Extinction rate of a population with double branching and coalescence

Each site of an infinite chain is empty (0) or holds a particle (1). Strings of adjacent sites change as follows:
1 → 0 at rate 1
010 → 111 at rate 1
11 → 10 and 11 → 01 at rate 0.5 each
Bound the gap α above the empty state: the supremum of the rates at which the mean particle number decays exponentially from every finite start.

Bounds are rounded outwards (lower ones down, upper ones up). The percentage width comes from the printed bounds.

Let [w] count the occurrences of a pattern w, with * for any site, and let a prime denote the expected rate of change. Empty sites can be eliminated, as in [10] = [1] − [11]. Then
[1]′ = [1] − 5[11] + 2[111]
[11]′ = 2[1] − 7[11] + 2[1*1] − [111] − [1*11] − [11*1] + 2[1111]
[111]′ = [1] − 2[11] + 2[1*1] − 6[111] − [1111] − 2[11*11] + 2[11111]

Lower bounds. These equations need not close. It is enough to find a combination F, at least a multiple of the particle number, with F′ ≤ −γF in every finite configuration; then α ≥ γ.
- F = [1] has F′ = [1] − 5[11] + 2[111]. On the configurations 1, 11, 101, 111, 1001, 1011, 1101, 1111, −F′/F is −1.00, 1.50, −1.00, 1.67, −1.00, 0.67, 0.67, 1.75. In general −F′ + F = 3[11] + 2[011] ≥ 0, which does not show decay.
- F = 2[1] − [11] = [1] + [01] has F′ = −3[11] − 2[1*1] + 5[111] + [1*11] + [11*1] − 2[1111]. On the configurations 1, 11, 101, 111, 1001, 1011, 1101, 1111, −F′/F is 0, 1.00, 0.50, 0.75, 0, 0.80, 0.80, 0.60. In general −F′ = 2[011] + [101] + [0011] + [0101] ≥ 0, which does not show decay.
- F = 100[1] − 85[11] + 32[111] = 47[1] + 21[01] + 32[010] has F′ = −38[1] + 31[11] − 106[1*1] + 93[111] + 85[1*11] + 85[11*1] − 202[1111] − 64[11*11] + 64[11111]. On the configurations 1, 11, 101, 111, 1001, 1011, 1101, 1111, −F′/F is 0.38, 0.39, 0.91, 0.40, 0.38, 0.48, 0.48, 0.56. In general −F′ − 0.38F = 1.3[11] + 0.84[111] + 21[0101] + 21[1010] + 32[1111] + 64[01010] ≥ 0, so α ≥ 0.38.

Upper bounds. Ending the process once its particles span more than 3 sites only speeds the decay. The shapes 1, 11, 101, 111 then have the generator G = [[−2,0,0,1], [3,−3,0,0], [2,0,−4,0], [0,3,2,−5]]. The vector f = (21, 28, 13, 26) has −Gf = (16, 21, 10, 20) ≤ 0.770f, so α ≤ 0.770. Widths 2, 4, 6, 9, 12 with f optimized give 2.01, 0.573, 0.503, 0.4860, 0.48436 (the last in 4 s).

An F with F′ ≥ −γF likewise gives α ≤ γ. Linear programs over the patterns up to each length, verified in integers, give:
length | α ≥ | α ≤ | seconds
1 | fails (≈ −1.0) | 2.00 | 0.2
2 | none | 1.00 | 0.2
3 | 0.386 | 0.717 | 0.2
4 | 0.462 | 0.582 | 0.2
5 | 0.4807 | 0.523 | 0.3
6 | 0.48348 | 0.500 | 0.6
8 | 0.48416 | 0.4872 | 12

So 0.48416 ≤ α ≤ 0.48436, a width of 0.041% of the upper bound. Of the lengths tried, 3 is the first to prove exponential extinction.